Free energy of a lattice gas with plaquette interactions

Each site of the infinite square lattice is empty (0) or occupied (1). Every 2×2 block has Boltzmann weight 2 with one particle or just an adjacent pair; 1 with three particles; and is otherwise forbidden. Bound κ = lim Z^(1/N), where Z sums these weights on a rectangle of N sites with free boundaries. The free energy per site is −kT ln κ.

Bounds are rounded outwards (lower ones down, upper ones up), and the gaps between them come from the printed numbers.

Let λₙ and μₙ be the growth factors of Z per row on an open strip and on a cylinder, with rows of n sites. Building Z column by column instead uses a matrix S that is symmetric, because the weights are mirror symmetric. Rayleigh's principle for S, with half of a strip as trial vector, gives κ^(n−m) ≥ λₙ/λₘ for odd m < n, and tr Sⁿ gives κⁿ ≤ μₙ for even n (Calkin–Wilf).

Each growth factor is the top eigenvalue of a transfer matrix T. Rows equivalent under spatial symmetry form one class. Entry (i, j) sums the weights of all rows of class j that can follow one of class i. Rows that are forbidden, or that nothing can follow, are left out.

Strip of 1, on 0, 1: T = [1 1; 1 1], so λ₁ = 2.
Strip of 2, on 00, 01, 11: T = [0 4 2; 2 2 1; 2 2 0] has the characteristic factor x³ − 2x² − 14x − 8, so λ₂ ≈ 5.0715.
Cylinder of 2, joined both ways round, on 00, 01, 11: T = [0 8 4; 4 4 1; 4 2 0] has the characteristic factor x² − 4x − 50, so μ₂ = 2 + 3√6 ≈ 9.3485.
Strip of 3, on 000, 001, 010, 011, 101, 111: T = [0 0 4 8 4 4; 0 4 0 2 4 2; 4 0 4 4 0 1; 4 2 2 1 0 0; 4 8 0 0 4 1; 4 4 1 0 1 0] has the characteristic factor x³ − 13x² − 74x + 890, so λ₃ ≈ 13.642.
Cylinder of 3, on 000, 001, 011, 111: T = [0 0 24 8; 0 0 8 2; 8 8 0 0; 8 6 0 0] has the characteristic factor x⁴ − 332x² + 256, so μ₃ ≈ 18.200.
Strip of 4, on 0000, 0001, 0010, 0011, 0101, 0110, 0111, 1001, 1011, 1111: T = [0 0 0 0 16 8 16 0 16 8; 0 0 8 8 8 0 4 0 12 4; 0 8 0 0 8 4 6 0 4 2; 0 8 0 0 4 2 2 4 0 0; 8 8 8 4 8 0 2 0 4 1; 8 0 8 4 0 0 0 0 0 0; 8 4 6 2 2 0 0 0 1 0; 0 0 0 8 0 0 0 0 8 2; 8 12 4 0 4 0 1 4 0 0; 8 8 4 0 2 0 0 2 0 0] maps (44, 29, 23, 13, 35, 16, 20, 10, 27, 21) to (1608, 1056, 846, 484, 1269, 588, 729, 362, 992, 766), so 362/10 ≤ λ₄ ≤ 484/13. Numerically, λ₄ ≈ 36.523.
Cylinder of 4, on 0000, 0001, 0011, 0101, 0111, 1111: T = [0 0 0 32 64 16; 0 16 0 16 20 4; 0 0 8 0 0 0; 16 32 0 16 8 1; 16 20 0 4 1 0; 16 16 0 2 0 0] has the characteristic factor x⁴ − 33x³ − 2514x² + 43362x − 83200, so μ₄ ≈ 62.472.

Each eigenvalue lies between a Rayleigh quotient and the largest ratio (Tv)ᵢ/vᵢ of a positive vector (Collatz–Wielandt), and what follows uses those enclosures unrounded, or the exact values. The table skips some odd n, takes the best m, and gives the least gap so far in ln κ over the estimated entropy, Δ ≈ 0.37 per site.
n | m | κ ≥ | κ ≤ | gap/Δ | time
2 | 1 | 2.5357 | 3.0576 | 51% | <0.01 s
3 | 1 | 2.6117 | – | 43% | <0.01 s
4 | 3 | 2.6771 | 2.8114 | 13% | <0.01 s
5 | 3 | 2.7012 | – | 11% | <0.01 s
6 | 3 | 2.6989 | 2.7627 | 6.1% | <0.01 s
8 | 5 | 2.7091 | 2.7455 | 3.6% | <0.01 s
10 | 5 | 2.7132 | 2.7375 | 2.4% | <0.01 s
12 | 7 | 2.7159 | 2.7332 | 1.7% | 0.06 s
14 | 7 | 2.7175 | 2.7305 | 1.3% | 0.2 s
15 | 13 | 2.7217 | – | 0.87% | 0.2 s
16 | 9 | 2.7186 | 2.7288 | 0.70% | 1 s

Parity matters here: λ₇/λ₆ = 2.7340 exceeds κ and μ₃^(1/3) = 2.630 is below κ. The trial vector may also weight the states 0, 1 along each side of the strip: (3, 1) lifts √(λ₃/λ₁) from 2.6117 to 2.6913, and (2, 1) lifts √(λ₅/λ₃) from 2.7012 to 2.7138.

Altogether 2.7217 ≤ κ ≤ 2.7288, so 1.0012 ≤ ln κ ≤ 1.0039. With all weights raised to the powers 1 ∓ 0.2, μ₁₆ gives κ ≤ 2.4086 and κ ≤ 3.1010. As ln κ is convex in that power, chords to κ ≥ 2.7217 bound its slope, the mean log weight per site: 0.611 ≤ ⟨ln w⟩ ≤ 0.653. So the entropy has 0.348 ≤ ln κ − ⟨ln w⟩ ≤ 0.393.